Stark shift of 3,4-dimethylisoxazole at 15 kV/cm

Treat 3,4-dimethylisoxazole (SMILES Cc1conc1C) as a rigid rotor with principal axes a, b and c, ignoring nuclear spin. Its calculated dipole (B3LYP/def2-SVPD) is 3.01 D along the a axis and 1.75 D along the b axis. With no angular momentum about the field, a state is a function of the field's direction n = (x, y, z) in the frame (a, b, c). In GHz, with its rounded rotational constants, a coupling of 0.5034 per D·kV/cm and L = −i n×∇ on the unit sphere,

H = 3.63 L_x² + 3.23 L_y² + 1.75 L_z² − 22.7x − 13.2y.

Bound its lowest eigenvalue E, and how well 15 kV/cm orients the dipole. All claims are about this model, not about experiment.

Bounds, including derived ones and any figure marked "at least", are rounded outwards (lower ones down, upper ones up), and the field term's minimum is rounded down. Gaps and percentages come from the printed bounds.

The field term alone gives E ≥ −26.2590. To use the kinetic energy, take Barta's bound E ≥ min Hψ/ψ with ψ = exp(k·n). The linear part of this local energy is (4.98k_x − 22.7)x + (5.38k_y − 13.2)y, when k_z = 0, and the rest is −3.63(n×k)_x² − 3.23(n×k)_y² − 1.75(n×k)_z². Cancelling the linear part, with k ≈ (4.56, 2.45, 0), proves E ≥ −89.0, worse than before. The better choice k = (1.6, 0.9, 0) has

Hψ/ψ ≈ −14.732x − 8.358y − 1.418x² + 5.04xy − 4.48y² − 11.209z².

Add 11.21(x² + y² + z² − 1), which is zero, and complete the squares:

9.793(x + 0.2573y − 0.7522)² + 6.082(y − 0.3755)² + 0.0009z² − 17.608.

Done in exact fractions, this gives E ≥ −17.61.

From above, k = (2, 1.1, 0) has |⟨n⟩| = coth 2|k| − 1/(2|k|) = 0.7811627, with |k| = 2.282542, and energy (0.7811627/2.282542)(2.49·2² + 2.69·1.1² − 22.7·2 − 13.2·1.1). Hence E ≤ −15.984.

For a convergent ladder, keep the spherical harmonics up to J, and within the rest replace the field term by its minimum, about −26.2590. That lowers H and leaves only shell J + 1 coupled; higher shells lie above 1.75(J + 2)(J + 3) − 26.2590. At J = 0 the coupled levels solve E = −22.7²/[3(−21.28 − E)] − 13.2²/[3(−20.88 − E)], the rest of shell 1 lies at −19.40, and the bound is the least of all these.

J | lower | Ritz (upper) | gap/|E| | time
0 | −30 | 0 | 187% | 5 ms
1 | −22.3 | −12.8 | 59% | 5 ms
2 | −16.9 | −15.6 | 8.1% | 6 ms
3 | −16.094 | −16.036 | 0.36% | 6 ms
4 | −16.0687 | −16.0669 | 0.011% | 9 ms
5 | −16.068126 | −16.068091 | 0.00022% | 9 ms
6 | −16.068117 | −16.068116 | 6.2×10⁻⁶% | 10 ms

So the exponentials miss E by 9.6% from below and 0.52% from above, and the ladder passes them at J = 2 and J = 3. Second-order perturbation theory, −(22.7²/4.98 + 13.2²/5.38)/3 = −45.3, is too low by at least 29. Harmonic libration about the field, with quanta 9.587 and 13.23, gives half their sum less 26.2590, or −14.85, too high by at least 1.2. Taken alone, the dipole along a gives [−13.392, −13.391] and the dipole along b gives [−6.2159, −6.2158]; their sum is too low by at least 3.5.

E is concave in the field, and its slope against the relative field is −√(22.7² + 13.2²)⟨cos⟩, for the angle between dipole and field. At 14.85 and 15.15 kV/cm it is at least −15.86315 and −16.27338, against at most −16.06811 midway. So (−15.86315 + 16.06811)/0.01 ≤ √(22.7² + 13.2²)⟨cos⟩ ≤ (−16.06811 + 16.27338)/0.01, and for 3,4-dimethylisoxazole ⟨cos⟩ lies in [0.7805, 0.7818]. The last Ritz state has ⟨n⟩ = (0.681, 0.383, 0), uncertified, for a dipole along (0.864, 0.503, 0). The next eigenvalue of this H, 4.98 above E without a field, lies in [−5.091494, −5.091483] by the last row's matrices, which is 10.9766 to 10.9767 above it.

Gaps and ratios use the printed bounds unless stated. Intermediate decimals and uncertified values are each rounded from full precision. The comparisons with E use the table's best bounds, which are tighter than the worked exponentials'.